Density-matrix bounds for gallane (GaH₃) as its Ga–H bonds stretch, (6e, 7o)

The model geometry is planar D3h, with these bond lengths in Å: each Ga–H 1.57. From there Ga–H1, Ga–H2 and Ga–H3 are set to r = 1.3, 1.57, 1.9, 2.3, 2.7, 3.1 and 3.9 Å, the pieces moving rigidly. At each point H is the Coulomb Hamiltonian of 6 electrons in the 7 natural orbitals of a ¹A₁ CASSCF/def2-SVP solution, with 14 inner orbitals (7 a₁, 1 a₂, 3 b₁, 3 b₂) kept full. This finite model is defined by its integrals in double precision, and its lower bounds say nothing about the continuum.

Orbitals at 1.57 Å (C2v labels; main atomic weights):
1 (a₁): σ(Ga–H); Ga 4s 50%, H1 1s 25%
2 (b₂): σ(Ga–H2, Ga–H3); H2/H3 1s 60%, Ga 4p 39%
3 (a₁): σ(Ga–H1); Ga 4p 38%, H1 1s 30%, H2/H3 1s 29%
4 (a₁): σ*(Ga–H); Ga 4s 47%, H2/H3 1s 34%
5 (a₁): σ*(Ga–H1); Ga 4p 55%, H1 1s 25%
6 (b₂): σ*(Ga–H2, Ga–H3); Ga 4p 56%, H2/H3 1s 38%
7 (b₁): Ga 4pπ

E(r) is H's lowest singlet eigenvalue, in millihartree (mEh) from −1924.713 hartree. The correlation energy will mean its depth below the restricted Hartree–Fock solution of H that is reached from Φ, the closed-shell determinant of these orbitals with most weight in that state. How do the lower bounds hold up along this path, and do MP2 or coupled cluster fall below them?

Energy bounds are rounded outwards (lower ones down, upper ones up), and MP2, CCSD and CCSD(T) energies towards E. The bounds' gaps, and the percentages that follow, come from the printed numbers.

⟨H⟩ is linear in the one- and two-electron density matrices (the moments), so its minimum under conditions that every state obeys is a lower bound, here certified in interval arithmetic. The minimizing moments are called the optimum. With annihilators a, occupations n = a†a and their total N, ⟨B†B⟩ ≥ 0 for any linear combination B of monomials aa (D), a†a† (Q) or a†a (G). For aaa (T1) or a†aa (T2), the three-electron terms cancel in ⟨B†B + BB†⟩ ≥ 0. The moments are spin-invariant, and obey the sum rules ⟨X(N − 6)⟩ = ⟨XS_z⟩ = 0 for X = 1 or a†a.

Full CI gives the trial state Ψ (¹A₁), which is numerically exact, so the gaps below are the lower bounds' own slack.
r | natural occupations | weight of Φ | correlation energy | E ≤
1.3 Å | 1.99 1.98 1.98 0.02 0.01 0.01 0.01 | 0.98 | 38.2 | 57.301
1.57 Å | 1.98 1.97 1.97 0.03 0.02 0.02 0.01 | 0.96 | 45.7 | −46.006
1.9 Å | 1.96 1.94 1.94 0.09 0.03 0.03 0.01 | 0.92 | 66.1 | −4.128
2.3 Å | 1.94 1.82 1.82 0.26 0.07 0.07 0.02 | 0.80 | 109 | 92.337
2.7 Å | 1.93 1.61 1.61 0.57 0.13 0.13 0.03 | 0.61 | 172 | 158.014
3.1 Å | 1.93 1.42 1.42 0.79 0.20 0.20 0.04 | 0.46 | 239 | 190.023
3.9 Å | 1.93 1.16 1.16 0.95 0.38 0.38 0.04 | 0.27 | 333 | 216.316

Lower bounds, with each gap as a share of the correlation energy:
r | DQ | DQG | DQG+T1 | DQG+T1+T2
1.3 Å | 21.0 (95%) | 53.03 (11%) | 56.479 (2.2%) | 57.272 (0.076%)
1.57 Å | −80.9 (76%) | −50.72 (10%) | −47.008 (2.2%) | −46.046 (0.088%)
1.9 Å | −58.1 (82%) | −11.42 (11%) | −6.34 (3.3%) | −4.250 (0.18%)
2.3 Å | −39.2 (121%) | 80.08 (11%) | 87.36 (4.6%) | 91.926 (0.38%)
2.7 Å | −80 (138%) | 142.05 (9.3%) | 150.10 (4.6%) | 157.219 (0.46%)
3.1 Å | −104 (123%) | 175.81 (5.9%) | 182.82 (3.0%) | 189.138 (0.37%)
3.9 Å | −130 (104%) | 206.55 (2.9%) | 212.31 (1.2%) | 215.670 (0.19%)
mean seconds | 0.04 | 0.08 | 0.2 | 0.8

Next is the DQG optimum, uncertified. An eigenvalue is the least value of a condition's mean square over B with coefficients of norm 1 (– if above −10⁻⁵). At 3.9 Å another singlet is so close that the optimum may resemble a mixture of states.
r | DQG gap | largest difference from Ψ's occupations | T1 eigenvalue | T2 eigenvalue | gap closed by T1
1.3 Å | 4.271 | 0.0029 | −0.0036 | −0.0053 | 81%
1.57 Å | 4.714 | 0.0039 | −0.0058 | −0.0091 | 79%
1.9 Å | 7.292 | 0.0090 | −0.011 | −0.016 | 70%
2.3 Å | 12.257 | 0.018 | −0.016 | −0.028 | 59%
2.7 Å | 15.964 | 0.038 | −0.027 | −0.043 | 50%
3.1 Å | 14.213 | 0.054 | −0.050 | −0.067 | 49%
3.9 Å | 9.766 | 0.054 | −0.063 | −0.091 | 59%

At 1.57 Å, Ψ has the leading weights |2220000⟩ 0.964, |1211100⟩ 0.0052, |2111010⟩ 0.0049 (digits are occupations of that point's natural orbitals, in order). The DQG optimum violates T2, for example on orbitals 1 [σ(Ga–H)], 2 [σ(Ga–H2, Ga–H3)] and 3 [σ(Ga–H1)]. Take B₁ = a†₃↓a₂↑a₁↑ and B₂ = a†₁↓a₃↑a₂↑ (braces are anticommutators).
rounded mean of | Ψ | DQG
{B₁†, B₁} = n₁↑n₂↑(1−n₃↓) + (1−n₁↑)(1−n₂↑)n₃↓ = n₃↓ + n₁↑n₂↑ − n₁↑n₃↓ − n₂↑n₃↓ | 0.0071 | 0.0090
{B₂†, B₂} = (1−n₁↓)n₂↑n₃↑ + n₁↓(1−n₂↑)(1−n₃↑) | 0.0038 | 0.0002
{B₁†, B₂} = [n₂↑ + (1−n₂↑)]a†₁↑a†₁↓a₃↓a₃↑ = a†₁↑a†₁↓a₃↓a₃↑ | 0.0048 | 0.0048
In the last column the cross term's size exceeds the Cauchy–Schwarz limit √(0.0090×0.0002) = 0.0013. For B = B₁ − 2B₂, ⟨B†B + BB†⟩ = 0.0090 + 4×0.0002 − 4×0.0048 = −0.0094, against 0.0031 in Ψ. Alone, this 2×2 block gives E ≥ −50.66, closing 1.3% of the gap.

That optimum also violates T1, for example on orbitals 2 [σ(Ga–H2, Ga–H3)], 3 [σ(Ga–H1)] and 4 [σ*(Ga–H)]. For B = a₄↓a₃↑a₂↑, {B†, B} = n₂↑n₃↑n₄↓ + (1−n₂↑)(1−n₃↑)(1−n₄↓) = 1 − n₂↑ − n₃↑ − n₄↓ + n₂↑n₃↑ + n₂↑n₄↓ + n₃↑n₄↓ has the mean 0.0035 in Ψ, but −0.0009 in that optimum. Alone, this inequality gains next to nothing.

At 2.7 Å, where the DQG gap is largest in mEh, Ψ has the leading weights |2220000⟩ 0.606, |2202000⟩ 0.092, |2022000⟩ 0.092. The DQG optimum violates T2, for example on orbitals 1 [Ga 4s] and 4 [σ*(Ga–H)]. For B = a†₁↓a₄↑a₁↑, {B†, B} = n₁↑(1−n₁↓)n₄↑ + (1−n₁↑)n₁↓(1−n₄↑) = n₁↓ − n₁↑n₁↓ + n₁↑n₄↑ − n₁↓n₄↑ has the mean 0.006 in Ψ, but −0.011 in that optimum. Alone, this inequality gives E ≥ 142.43, closing 2.4% of the gap.

That optimum also violates T1, for example on orbitals 2 [σ(Ga–H1)], 3 [σ(Ga–H2, Ga–H3)] and 4 [σ*(Ga–H)]. For B = a₄↓a₃↑a₂↑, {B†, B} = n₂↑n₃↑n₄↓ + (1−n₂↑)(1−n₃↑)(1−n₄↓) = 1 − n₂↑ − n₃↑ − n₄↓ + n₂↑n₃↑ + n₂↑n₄↓ + n₃↑n₄↓ has the mean 0.010 in Ψ, but −0.006 in that optimum. Alone, this inequality gives E ≥ 142.07, closing 0.1% of the gap.

At 3.9 Å, Ψ has the leading weights |2220000⟩ 0.266, |2111010⟩ 0.127, |2202000⟩ 0.079. The DQG optimum violates T2, for example on orbitals 1 [Ga 4s] and 4 [nonbonding]. For B = a†₁↓a₄↑a₁↑, {B†, B} = n₁↑(1−n₁↓)n₄↑ + (1−n₁↑)n₁↓(1−n₄↑) = n₁↓ − n₁↑n₁↓ + n₁↑n₄↑ − n₁↓n₄↑ has the rounded mean 0.000 in Ψ, but −0.009 in that optimum. Alone, this inequality, the better of two tried, gives E ≥ 206.72, closing 1.7% of the gap.

MP2, CCSD (iterated from the CISD amplitudes) and CCSD(T) are floating-point values for the same H, on the restricted Hartree–Fock solution that Φ relaxes to. A value below a lower bound is marked with the first rung that shows it. A – means that the method was not run, the reference being too poor, or did not converge. Unmarked values lie above E.
r | HOMO–LUMO gap (hartree) | MP2 | CCSD | CCSD(T)
1.3 Å | 0.87 | 68.7 | 57.441 | 57.343
1.57 Å | 0.69 | −30.3 | −45.72 | −45.900
1.9 Å | 0.52 | 22.9 | −3.12 | −3.71
2.3 Å | 0.38 | 143.7 | 96.3 | 93.86
2.7 Å | 0.25 | 244.3 | 170.6 | 161.6
3.1 Å | 0.18 | 294.1 | – | –
3.9 Å | 0.10 | 265.6 | 284.7 | 206.0 < DQG
CCSD(T) is below this H's exact energy at 3.9 Å, by at least 215.670 − 206.0 = 9.67 mEh (2.9% of the correlation energy).

One point's lower bound and another's upper bound enclose E(3.9 Å) − E(1.57 Å), which the trial energies put at 262.322.
conditions | at least | at most | width over that
DQG | 206.55 − (−46.006) = 252.556 | 216.316 − (−50.72) = 267.036 | 5.5%
DQG+T1 | 212.31 − (−46.006) = 258.316 | 216.316 − (−47.008) = 263.324 | 1.9%
DQG+T1+T2 | 215.670 − (−46.006) = 261.676 | 216.316 − (−46.046) = 262.362 | 0.26%
DQG proves that 1.57 Å is the lowest of these points in this orbital space, whereas DQ cannot rule out 1.9 Å, 2.7 Å, 3.1 Å or 3.9 Å.